BeB⁸⁺ at a bond length of 0.8, lowest π state: bounding the mean of (2z² − x² − y²)/2 from both sides by a moment bootstrap

An electron moves around two fixed nuclei on the z axis: A, of charge 5, at z = −0.4, and B, of charge 4, at z = 0.4. The boron nucleus is A, not B. The electron's distances are a from A and b from B. E is the lowest level with angular momentum 1 about the z axis. In atomic units, without the constant Coulomb energy between A and B,
  H = −∇²/2 + V, with V = −5/a − 4/b.
Take it as known from a trial state that E ≤ −7.41523. The trial state's other means are not bounds, however. The task is to bound the mean of (2z² − x² − y²)/2 in the exact state, without a basis set.

Use the prolate spheroidal coordinates λ = 5(a + b)/4 and μ = 5(a − b)/4, and let p = λ² − μ², so that λ ≥ 1, −1 ≤ μ ≤ 1 and V = 5μ/(2p) − 45λ/(2p). The lowest state is unique and has no nodes beyond those that its symmetry forces, so it is χ times a function of λ and μ, where χ = x + iy. As ∇²χ = 0, ∇²(χf) = χΔf, where Δf = ∇²f + 2∇χ·∇f/χ. Then
  |∇λ|² = 25(λ² − 1)/(4p), |∇μ|² = 25(1 − μ²)/(4p), ∇λ·∇μ = 0, Δλ = 25λ/p, Δμ = −25μ/p.
The quantity to bound is the mean of O = 2/25 − 2λ²/25 − 2μ²/25 + 6λ²μ²/25. In the trial state, which comes from a large variational calculation, this mean is about −0.083 (computed).

Let ψ be the lowest state, ⟨X⟩ the mean of X with weight |ψ|², and g = ∇ ln(ψ/χ). For any function f, ⟨f(H − E)⟩ = 0, which after integrating by parts reads
  ⟨f|g|²/2 + f(V − E) − Δf/4⟩ = 0.
For any vector field Y, integrating by parts gives
  ⟨Y·g + div Y/2⟩ = 0,
where div includes the weight |χ|², so that div(h∇v) = ∇h·∇v + hΔv. Here Y and ∇f must stay bounded near the charges, have no jumps, and grow at most like a power, so that no boundary term is left. The bootstrap keeps a few of these identities, forgets that they come from a wave function, and allows any probability distribution of the configuration and of g that satisfies them. The bound is the most extreme mean of any allowed distribution. An identity that this distribution already satisfies can't improve it alone. One that it violates may not either, if other distributions tie with it. To prove a bound, add the identities with multipliers, so that f and Y become sums. Completing the square in g gives
  ⟨f(V − E) − Δf/4 + div Y/2 − |Y|²/(2f)⟩ ≤ 0, provided that f ≥ 0.
As f ≥ 0, this stays true with E raised to −7.41523. Call the function in these brackets U. Then if O + U ≥ C everywhere, ⟨O⟩ ≥ C, and if O − U ≤ C everywhere, ⟨O⟩ ≤ C. “Proved” means that this was verified rigorously for all configurations by Bernstein subdivision. Proved bounds are rounded outwards. Limits are for ε → 0⁺, and a vanishing probability can still add to a mean that is large there. The distributions are rounded, so they meet even the kept identities only to within about 3% of their terms.

Each round scans a list of 26 simple identities for single additions, taking each f with its matching Y. It also looks for groups, by adding all the identities up to some degree and, if they gain, dropping the least useful in turn. It sets aside additions that gain too little, are numerically doubtful, or would bring more than 6 new identities or 14 in all. Of the rest it keeps the one with the largest estimate of ln(old gap/new gap)/(n + 1), even if another has a better bound. Here n is the number of identities added, and the gap is to the trial state's mean of O. Any other additions shown are picked afterwards, and only if their bounds are worse and don't nearly tie. The tests on the distributions also come afterwards, and play no part in the choice.

First the lower bound. Start with (1) and (2):
  (1) f = 1: ⟨|g|²⟩/2 + 5⟨μ/p⟩/2 − 45⟨λ/p⟩/2 − E = 0.
  (2) Y = ∇λ: ⟨∇λ·g⟩ + 25⟨λ/p⟩/2 = 0.
No bound is found with these alone, so the search first adds (3) and (4):
  (3) f = λ²: ⟨λ²|g|²⟩/2 + 25⟨1/p⟩/8 − 125⟨λ²/p⟩/8 − 45⟨λ³/p⟩/2 + 5⟨λ²μ/p⟩/2 − E⟨λ²⟩ = 0.
  (4) Y = λ²∇λ: ⟨λ²∇λ·g⟩ + 75⟨λ³/p⟩/4 − 25⟨λ/p⟩/4 = 0.
With f = 0.028λ² − 0.022 and Y = (0.02 + 0.03λ²)∇λ, ⟨O⟩ ≥ −0.4 is proved.

Round 1. Some of the candidate identities:
  (5) f = μ: ⟨μ|g|²⟩/2 + 25⟨μ/p⟩/4 − 45⟨λμ/p⟩/2 + 5⟨μ²/p⟩/2 − E⟨μ⟩ = 0.
  (6) Y = μ∇λ: ⟨μ∇λ·g⟩ + 25⟨λμ/p⟩/2 = 0.
  (7) Y = ∇μ: ⟨∇μ·g⟩ − 25⟨μ/p⟩/2 = 0.
  (8) Y = λ∇μ: ⟨λ∇μ·g⟩ − 25⟨λμ/p⟩/2 = 0.
  (9) Y = λμ²∇λ: ⟨λμ²∇λ·g⟩ + 125⟨λ²μ²/p⟩/8 − 25⟨μ²/p⟩/8 = 0.
Adding identities to those kept so far would give (computed):
  (5) and (6): ⟨O⟩ ≥ −0.39
  (7): ⟨O⟩ ≥ −0.38
  (8): ⟨O⟩ ≥ −0.38
  (9): ⟨O⟩ ≥ −0.28
Keep (9). With f = 0.068 + 0.0282λ² and Y = (0.1 + 0.034λ² + 0.09λμ²)∇λ, ⟨O⟩ ≥ −0.285 is proved.
The allowed distribution with the smallest ⟨O⟩ is about this one (computed), which no wave function has:
  probability 0.931 at λ = 2, μ = −0.1 (0.76 from A), with g = −1.32∇λ
  probability 0.069 at λ = 1.76, μ = −1 (on the axis, 0.30 from A), with g = −2.34∇λ
  probability 1.2ε² at λ = 1/ε + 1, μ = 0 (far away, in the midplane), with g = −1.21∇λ
  probability 0.04ε at λ = 1, μ = ε − 1 (at A), with g = −2.33∇λ

Round 2. Some of the candidate identities, tested on this distribution with E = −7.41523:
  (7) as above.
    Here the left side is 0 + 0.953 ≈ 0.953.
  (5) as above.
    Here the left side is −1.56 − 0.48 + 2.80 + 0.14 − 1.20 ≈ −0.30.
  (6) as above.
    Here the left side is 1.59 − 1.56 ≈ 0.03.
  (10) Y = λ∇λ: ⟨λ∇λ·g⟩ + 125⟨λ²/p⟩/8 − 25⟨1/p⟩/8 = 0.
    Here the left side is −13.3 + 16.5 − 0.9 ≈ 2.3.
  (11) Y = μ∇μ: ⟨μ∇μ·g⟩ + 25⟨1/p⟩/8 − 125⟨μ²/p⟩/8 = 0.
    Here the left side is 0 + 0.894 − 0.863 ≈ 0.031.
  (12) f = λ: ⟨λ|g|²⟩/2 − 25⟨λ/p⟩/4 − 45⟨λ²/p⟩/2 + 5⟨λμ/p⟩/2 − E⟨λ⟩ = 0.
    Here the left side is 9.7 − 3.4 − 23.7 − 0.3 + 14.7 ≈ −3.0.
  (13) Y = λ²∇μ: ⟨λ²∇μ·g⟩ − 25⟨λ²μ/p⟩/2 = 0.
    Here the left side is 0 + 2.69 ≈ 2.69.
Adding identities to those kept so far would give (computed):
  (6): no gain (meaning under about 1% of what is left to gain)
  (7): ⟨O⟩ ≥ −0.257
  (5), (6), (7), (10) and (11): ⟨O⟩ ≥ −0.150
  (10) and (12): ⟨O⟩ ≥ −0.261
  (13): ⟨O⟩ ≥ −0.265
Keep (5), (6), (7), (10) and (11). Leaving one of them out would give, for example (computed):
  (5), (6), (7) and (10) alone: ⟨O⟩ ≥ −0.224
  (5), (6), (7) and (11) alone: ⟨O⟩ ≥ −0.245
With f = 2.1145 − 0.17μ + 0.0374λ² and Y = (2.697 + 0.2λ − 0.23μ + 0.024λ² + 0.14λμ²)∇λ + (0.426 − 0.9μ)∇μ, ⟨O⟩ ≥ −0.152 is proved.
The allowed distribution with the smallest ⟨O⟩ is about this one (computed), which no wave function has:
  probability 0.437 at λ = 1.79, μ = −0.1 (0.68 from A), with g = −1.4∇λ − 0.23∇μ
  probability 0.27 at λ = 3.16, μ = 0.03 (1.3 from B), with g = −1.43∇λ − 0.16∇μ
  probability 0.15 at λ = 1.54, μ = −0.62 (0.37 from A), with g = −1.42∇λ − 0.43∇μ
  probability 0.062 at λ = 1.26, μ = 0.68 (0.23 from B), with g = −1.41∇λ + 0.09∇μ
  probability 0.047 at λ = 2.63, μ = −1 (on the axis, 0.65 from A), with g = −1.57∇λ − 0.521∇μ
  probability 0.034 at λ = 3, μ = 1 (on the axis, 0.80 from B), with g = −1.62∇λ + 0.21∇μ

Round 3. Some of the candidate identities, tested on this distribution with E = −7.41523:
  (14) f = μ²: ⟨μ²|g|²⟩/2 − 25⟨1/p⟩/8 + 125⟨μ²/p⟩/8 − 45⟨λμ²/p⟩/2 + 5⟨μ³/p⟩/2 − E⟨μ²⟩ = 0.
    Here the left side is 1.02 − 0.96 + 1.06 − 2.54 − 0.01 + 1.27 ≈ −0.16.
  (15) Y = μ²∇λ: ⟨μ²∇λ·g⟩ + 25⟨λμ²/p⟩/2 = 0.
    Here the left side is −1.32 + 1.41 ≈ 0.09.
  (16) f = λμ²: ⟨λμ²|g|²⟩/2 − 25⟨λ/p⟩/8 + 75⟨λμ²/p⟩/8 − 45⟨λ²μ²/p⟩/2 + 5⟨λμ³/p⟩/2 − E⟨λμ²⟩ = 0.
    Here the left side is 2.35 − 1.72 + 1.06 − 4.66 − 0.04 + 2.66 ≈ −0.35.
  (17) Y = λμ²∇μ: ⟨λμ²∇μ·g⟩ + 25⟨λμ/p⟩/4 − 75⟨λμ³/p⟩/4 = 0.
    Here the left side is −0.068 − 0.343 + 0.267 ≈ −0.144.
  (18) Y = λμ∇λ: ⟨λμ∇λ·g⟩ + 125⟨λ²μ/p⟩/8 − 25⟨μ/p⟩/8 = 0.
    Here the left side is 1.08 − 1.62 + 0.08 ≈ −0.46.
  (19) Y = λμ∇μ: ⟨λμ∇μ·g⟩ + 25⟨λ/p⟩/8 − 125⟨λμ²/p⟩/8 = 0.
    Here the left side is 0.17 + 1.72 − 1.76 ≈ 0.13.
  (8) as above.
    Here the left side is −0.605 + 0.687 ≈ 0.082.
  (20) f = λμ: ⟨λμ|g|²⟩/2 + 5⟨λμ²/p⟩/2 − 45⟨λ²μ/p⟩/2 − E⟨λμ⟩ = 0.
    Here the left side is −0.78 + 0.28 + 2.34 − 1.22 ≈ 0.62.
Adding identities to those kept so far would give (computed):
  (14), (15), (16) and (17): ⟨O⟩ ≥ −0.108
  (18): ⟨O⟩ ≥ −0.147
  (19): ⟨O⟩ ≥ −0.147
  (8): ⟨O⟩ ≥ −0.148
  (18) and (20): ⟨O⟩ ≥ −0.147
Keep (14), (15), (16) and (17). Leaving one of them out would give, for example (computed):
  (14), (15) and (16) alone: ⟨O⟩ ≥ −0.117
  (14), (15) and (17) alone: ⟨O⟩ ≥ −0.146
With f = 1.0046 + 0.018μ + 0.0361λ² + 0.39μ² − 0.28λμ² and Y = (1.299 + 0.1λ + 0.03μ + 0.034λ² + 0.28μ² − 0.238λμ²)∇λ + (0.255 − 0.4μ − 0.03λμ²)∇μ, ⟨O⟩ ≥ −0.109 is proved.

Now the upper bound. Start with (1) and (2).
No bound is found with these alone, so the search first adds (3) and (4).
With f = 0.043λ² − 0.04 and Y = (0.02 + 0.04λ²)∇λ, ⟨O⟩ ≤ 1.42 is proved.
The allowed distribution with the largest ⟨O⟩ is about this one (computed), which no wave function has:
  probability 0.932 at λ = 3.06, μ = −1 (on the axis, 0.82 from A), with g = −1.09∇λ
  probability 0.068 at λ = 1.1, μ = −1 (on the axis, 0.040 from A), with g = −5.69∇λ

Round 1. Some of the candidate identities, tested on this distribution with E = −7.41523:
  (7) as above.
    Here the left side is 0 + 5.44 ≈ 5.44.
  (11) as above.
    Here the left side is 0 + 1.36 − 6.80 ≈ −5.44.
  (21) Y = λ²μ∇μ: ⟨λ²μ∇μ·g⟩ + 25⟨λ²/p⟩/8 − 125⟨λ²μ²/p⟩/8 = 0.
    Here the left side is 0 + 4.5 − 22.4 ≈ −17.9.
Adding identities to those kept so far would give (computed):
  (7): no gain
  (11): ⟨O⟩ ≤ 0.80
  (21): ⟨O⟩ ≤ 0.41
Keep (21). With f = 0.07 + 0.04λ² and Y = (0.2 + 0.04λ²)∇λ − 0.1λ²μ∇μ, ⟨O⟩ ≤ 0.42 is proved.
The allowed distribution with the largest ⟨O⟩ is about this one (computed), which no wave function has:
  probability 0.944 at λ = 1.76, μ = −0.54 (0.49 from A), with g = −1.67∇λ − 0.863∇μ
  probability 0.056 at λ = 6.6, μ = −1 (on the axis, 2.2 from A), with g = −1.07∇λ − 2.4∇μ

Round 2. Some of the candidate identities, tested on this distribution with E = −7.41523:
  (7) as above.
    Here the left side is −1.29 + 2.29 ≈ 1.00.
  (10) as above.
    Here the left side is −15.4 + 17.2 − 1.1 ≈ 0.7.
  (6) as above.
    Here the left side is 4.35 − 4.11 ≈ 0.24.
  (8) as above.
    Here the left side is −2.26 + 4.11 ≈ 1.85.
Adding identities to those kept so far would give (computed):
  (7) and (10): ⟨O⟩ ≤ 0.24
  (6): no gain
  (8): ⟨O⟩ ≤ 0.33
  (10): ⟨O⟩ ≤ 0.29
  (7): ⟨O⟩ ≤ 0.33
Keep (7) and (10). With f = 0.22 + 0.035λ² and Y = (0.2 + 0.16λ + 0.01λ²)∇λ + (0.06 − 0.14λ²μ)∇μ, ⟨O⟩ ≤ 0.25 is proved.
The allowed distribution with the largest ⟨O⟩ is about this one (computed), which no wave function has:
  probability 0.872 at λ = 2, μ = −0.43 (0.63 from A), with g = −1.56∇λ − 0.836∇μ
  probability 0.089 at λ = 4.6, μ = −1 (on the axis, 1.4 from A), with g = −1.19∇λ − 3.15∇μ
  probability 0.028 at λ = 1, μ = −0.65 (between A and B, 0.14 from A), with g = −1.45∇λ − 0.592∇μ
  probability 0.011 at λ = 1, μ = 0.9 (between A and B, 0.040 from B), with g = −1.45∇λ + 0.26∇μ

Round 3. Some of the candidate identities, tested on this distribution with E = −7.41523:
  (5) as above.
    Here the left side is −2.83 − 0.51 + 4.42 + 0.29 − 3.50 ≈ −2.13.
  (6) as above.
    Here the left side is 3.54 − 2.45 ≈ 1.09.
  (11) as above.
    Here the left side is 0.50 + 1.06 − 1.78 ≈ −0.22.
  (8) as above.
    Here the left side is −2.03 + 2.45 ≈ 0.42.
Adding identities to those kept so far would give (computed):
  (5), (6) and (11): ⟨O⟩ ≤ 0.13
  (8): ⟨O⟩ ≤ 0.22
  (6): ⟨O⟩ ≤ 0.22
Keep (5), (6) and (11). Leaving one of them out would give, for example (computed):
  (5) and (6) alone: ⟨O⟩ ≤ 0.20
  (5) and (11) alone: ⟨O⟩ ≤ 0.19
With f = 4.353 − 0.59μ + 0.0432λ² and Y = (5.42 + 0.6λ − 0.8μ − 0.03λ²)∇λ + (0.76 − 2μ − 0.18λ²μ)∇μ, ⟨O⟩ ≤ 0.15 is proved.
The allowed distribution with the largest ⟨O⟩ is about this one (computed), which no wave function has:
  probability 0.79 at λ = 2.1, μ = −0.33 (0.71 from A), with g = −1.44∇λ − 0.35∇μ
  probability 0.096 at λ = 1.17, μ = 0.55 (0.25 from B), with g = −1.38∇λ + 0.12∇μ
  probability 0.095 at λ = 4.1, μ = 1 (on the axis, 1.2 from B), with g = −1.46∇λ + 0.95∇μ
  probability 0.019 at λ = 1.15, μ = −0.82 (0.13 from A), with g = −1.37∇λ − 0.53∇μ
  probability 0.0084ε² at λ = 1/ε + 1, μ = 1 (far away, on the axis, on the side of B), with g = 0.69∇λ + 4.17∇μ

Round 4. Some of the candidate identities, tested on this distribution with E = −7.41523:
  (12) as above.
    Here the left side is 11.6 − 3.4 − 24.1 − 0.2 + 16.2 ≈ 0.1.
  (19) as above.
    Here the left side is 0.31 + 1.72 − 1.89 ≈ 0.14.
  (22) Y = μ²∇μ: ⟨μ²∇μ·g⟩ + 25⟨μ/p⟩/4 − 75⟨μ³/p⟩/4 = 0.
    Here the left side is −0.046 − 0.182 + 0.032 ≈ −0.196.
Adding identities to those kept so far would give (computed):
  (12): no gain
  (19): ⟨O⟩ ≤ 0.030
  (22): ⟨O⟩ ≤ 0.100
Keep (19). With f = 2.083 − 0.205μ + 0.023λ² and Y = (2.61 + 0.28λ − 0.26μ − 0.008λ²)∇λ + (0.43 − 2μ + 1.3λμ − 0.485λ²μ)∇μ, ⟨O⟩ ≤ 0.035 is proved.

Together, −0.109 ≤ ⟨O⟩ ≤ 0.035.